An electron in a disc with a harmonic potential: hypervirial bounds

In effective atomic units, H = −½∇² + 0.03125r² acts in the 2D continuum region r < 4, with ψ = 0 at r = 4. States go as e^(imφ). Use moments of the density to locate E, the second level with m = −1, and its force on the wall at r = R = 4, meaning −∂E/∂R at fixed potential. Levels are counted within that sector.

Bounds, including intermediate ones, are rounded outwards (lower ones down, upper ones up). Gaps come from the printed numbers.

With r = 4x and e = 32E, u = √r × (radial function) obeys −u″ + Qu = eu, where Q = (3/4)/x² + 16x². Let ∫u² dx = 1 and w = u′(1)². For g(0) = 0, the commutator with g∂ + ∂g gives ⟨Dg⟩ = g(1)w, where Dg = ½g‴ + 2(e − Q)g′ − Q′g. So
  g = x: w = 2e − 64⟨x²⟩
  g = x²: w = 4e⟨x⟩ − (3/2)⟨1/x⟩ − 96⟨x³⟩
  g = x³: w = 6e⟨x²⟩ − 128⟨x⁴⟩
  g = x⁴: w = 8e⟨x³⟩ + (15/2)⟨x⟩ − 160⟨x⁵⟩
  g = x⁵: w = 10e⟨x⁴⟩ + 24⟨x²⟩ − 192⟨x⁶⟩
  g = x⁶: w = 12e⟨x⁵⟩ + (105/2)⟨x³⟩ − 224⟨x⁷⟩
  g = x⁷: w = 14e⟨x⁶⟩ + 96⟨x⁴⟩ − 256⟨x⁸⟩
  g = x⁸: w = 16e⟨x⁷⟩ + (315/2)⟨x⁵⟩ − 288⟨x⁹⟩
If Dg > 0 inside and g(1) ≤ 0, the two sides have opposite signs, so no level has that e. Dg is linear in e, so checking two energies excludes all between. The windows below are placed knowing the levels, from local-energy bounds.

g = 3x − 452x³ + 2056x⁴ − 3443x⁵ + 2507x⁶ − 671x⁷ has g(1) = 0 and
  x·Dg = e(6x − 2712x³ + 16448x⁴ − 34430x⁵ + 30084x⁶ − 9394x⁷) + 15420x² − 82824x³ + (263235/2)x⁴ − 6560x⁵ − 328960x⁶ + 661056x⁷ − 561568x⁸ + 171776x⁹.
At e = 28 that is 168x + 15420x² − 158760x³ + (1184323/2)x⁴ − 970600x⁵ + 513392x⁶ + 398024x⁷ − 561568x⁸ + 171776x⁹, which stays above 4x on 0 < x < 1, coming closest near x = 0.68.
At e = 35 that is 210x + 15420x² − 177744x³ + (1414595/2)x⁴ − 1211610x⁵ + 723980x⁶ + 332266x⁷ − 561568x⁸ + 171776x⁹, which stays above 0.91x on 0 < x < 1, coming closest near x = 0.75.
This excludes 28 ≤ e ≤ 35.

g = x − 5x² + 38x³ − 498x⁴ + 2298x⁵ − 4855x⁶ + 5260x⁷ − 2860x⁸ + 621x⁹ has g(1) = 0 and
  x·Dg = e(2x − 20x² + 228x³ − 3984x⁴ + 22980x⁵ − 58260x⁶ + 73640x⁷ − 45760x⁸ + 11178x⁹) + 15/2 − 3735x² + 55088x³ − (508815/2)x⁴ + 500096x⁵ − 370770x⁶ − 292176x⁷ + 1087520x⁸ − 1346560x⁹ + 823680x¹⁰ − 198720x¹¹.
At e = 39 that is 15/2 + 78x − 4515x² + 63980x³ − (819567/2)x⁴ + 1396316x⁵ − 2642910x⁶ + 2579784x⁷ − 697120x⁸ − 910618x⁹ + 823680x¹⁰ − 198720x¹¹, which stays above 1.6 on 0 < x < 1, coming closest near x = 0.60.
At e = 44 that is 15/2 + 88x − 4615x² + 65120x³ − (859407/2)x⁴ + 1511216x⁵ − 2934210x⁶ + 2947984x⁷ − 925920x⁸ − 854728x⁹ + 823680x¹⁰ − 198720x¹¹, which stays above 0.96 on 0 < x < 1, coming closest near x = 0.31.
This excludes 39 ≤ e ≤ 44.

Local-energy bounds show that the second level is the only one between e = 44 and 82, with the next Δ ≈ 54.3 higher. For each degree of g, linear programs extend chains of excluded windows inwards from those two values until the steps become small, each aimed part of the way to the known level and checked exactly. On what is left, any g with g(1) = 1 puts w between the extremes of Dg.
degree | new windows | e ≥ | e ≤ | gap/Δ | w ≥ | w ≤ | seconds
4 | 0 | 44 | 82 | 0.70 | – | – | 0.05
6 | 0 | 44 | 82 | 0.70 | – | – | 0.07
8 | 0 | 44 | 82 | 0.70 | – | – | 0.1
10 | 3 | 50 | 82 | 0.59 | – | – | 0.2
12 | 12 | 53.1 | 56.5 | 0.063 | 84.6 | 91.2 | 0.6
14 | 16 | 54.50 | 54.78 | 0.0052 | 87.25 | 87.81 | 0.8
16 | 12 | 54.578 | 54.618 | 7.4e-4 | 87.411 | 87.489 | 0.8
The best of these give 1.7055 ≤ E ≤ 1.7069, and the force w/(2R³) = w/128 lies between 0.68289 and 0.68351.

The eigenfunction has e ≈ 54.61, ⟨x⟩ ≈ 0.5260 and ⟨x²⟩ ≈ 0.3398 (uncertified), so the first relation reads w ≈ 109.22 − 21.75 ≈ 87.5.